A stack of five layers of electrons

Fermions with the Coulomb interaction fill parallel planes, each with density 1/(πr_s²) and a neutralizing background in that plane, with no tunnelling. In Hartree units, we bound the ground-state energy per particle, ε, for d = 15, 40 and 80.

Layer | Height z | Charge | r_s | Flavours | Principal masses
1 | 0 | −1 | 60 | 4 | 1
2 | d | −1 | 60 | 2 | 1
3 | 2d | −1 | 30 | 4 | 5, 10
4 | 3d | −1 | 60 | 2 | 0.5, 1
5 | 4d | −1 | 50 | 4 | 5

Bounds on ε are rounded outwards (lower ones down, upper ones up). Gaps and the trial's gain come from the printed numbers.

A layer with ν flavours has kinetic energy at least t = 1/(ν m r_s²), and its Fermi sea has the exchange energy −8/(3π√ν r_s), with m the masses' geometric mean and exchange reduced by the ellipse. From above, each layer is independently a sea, a polarized sea or a crystal (a polarized determinant of Gaussians on a triangular lattice). Let x be its share of the particles.

Layer | Share x | t | Exchange | Best state | Kinetic | Potential
1 | 25/211 | 0.0000694 | −0.00707 | crystal | 0.00106 | −0.01751
2 | 25/211 | 0.000139 | −0.0100 | crystal | 0.00106 | −0.01751
3 | 100/211 | 0.0000393 | −0.0140 | crystal | 0.00104 | −0.03577
4 | 25/211 | 0.000196 | −0.00993 | crystal | 0.00137 | −0.01735
5 | 36/211 | 0.0000200 | −0.00849 | crystal | 0.000577 | −0.02155
So Σxt = 0.000070 and ε ≤ −0.0258.

From below (Onsager, Lieb–Narnhofer), smear each charge of layer i, and its background, over a ball of radius Rᵢ, and let zᵢⱼ be the layers' distances. By Newton's theorem that can only lower repulsion. The smeared energy is positive, once the self-energies 3x/(5R) are added. A sheet's potential is −2πn|z|, so unsmearing the backgrounds costs xᵢ⟨|zᵢⱼ + h − h′| − zᵢⱼ⟩/r_s,j² for each ordered pair of layers, h and h′ being heights in their balls. Within a layer that's 18xR/(35r_s²). For hollow shells 3/5 and 18/35 become 1/2 and 2/3.

d = 15 | 1 | 2 | 3 | 4 | 5
R | 36 | 29 | 26 | 28 | 34
R/r_s | 0.60 | 0.48 | 0.87 | 0.47 | 0.68
self-energy | 0.001975 | 0.002451 | 0.010937 | 0.002539 | 0.003011
own background | 0.000609 | 0.000491 | 0.007041 | 0.000474 | 0.001193
The overlap 2–3 (29 + 26 > 15) costs 0.001003, 3–4 (26 + 28 > 15) costs 0.000954, 4–5 (28 + 34 > 15) costs 0.000490, 1–2 (36 + 29 > 15) costs 0.000381 and 3–5 (26 + 34 > 30) costs 0.000303. The remaining overlaps 1–3, 1–4, 1–5, 2–4 and 2–5 together cost 0.000303. So ε ≥ 0.000070 − 0.020913 − 0.009808 − 0.003434, which certifies −0.0341.

d = 40 | 1 | 2 | 3 | 4 | 5
R | 54 | 42 | 31 | 42 | 48
R/r_s | 0.90 | 0.70 | 1.0 | 0.70 | 0.96
self-energy | 0.001316 | 0.001693 | 0.009173 | 0.001693 | 0.002133
own background | 0.000914 | 0.000711 | 0.008395 | 0.000711 | 0.001685
The overlap 4–5 (42 + 48 > 40) costs 0.000180, 1–2 (54 + 42 > 40) costs 0.000169, 2–3 (42 + 31 > 40) costs 0.000162 and 3–4 (31 + 42 > 40) costs 0.000162. The remaining overlaps 1–3 and 2–4 together cost less than 0.000001. So ε ≥ 0.000070 − 0.016008 − 0.012416 − 0.000674, which certifies −0.0291.

d = 80 | 1 | 2 | 3 | 4 | 5
R | 62 | 61 | 32 | 62 | 53
R/r_s | 1.0 | 1.0 | 1.1 | 1.0 | 1.1
self-energy | 0.001147 | 0.001165 | 0.008886 | 0.001147 | 0.001932
own background | 0.001049 | 0.001032 | 0.008666 | 0.001049 | 0.001860
The overlap 1–2 (62 + 61 > 80) costs 0.000020, 4–5 (62 + 53 > 80) costs 0.000014 and 3–4 (32 + 62 > 80) costs 0.000001. The remaining overlap 2–3 costs less than 0.000001. So ε ≥ 0.000070 − 0.014277 − 0.013656 − 0.000036, which certifies −0.0279.

ε ≥ | d = 15 | d = 40 | d = 80
equal shells | −0.0360 (R = 23) | −0.0310 (R = 30) | −0.0304 (R = 33)
unequal shells | −0.0357 | −0.0302 | −0.0290
unequal balls | −0.0341 | −0.0291 | −0.0279
best gap/0.0259, the trial's gain over Σxt | 32% | 13% | 8.1%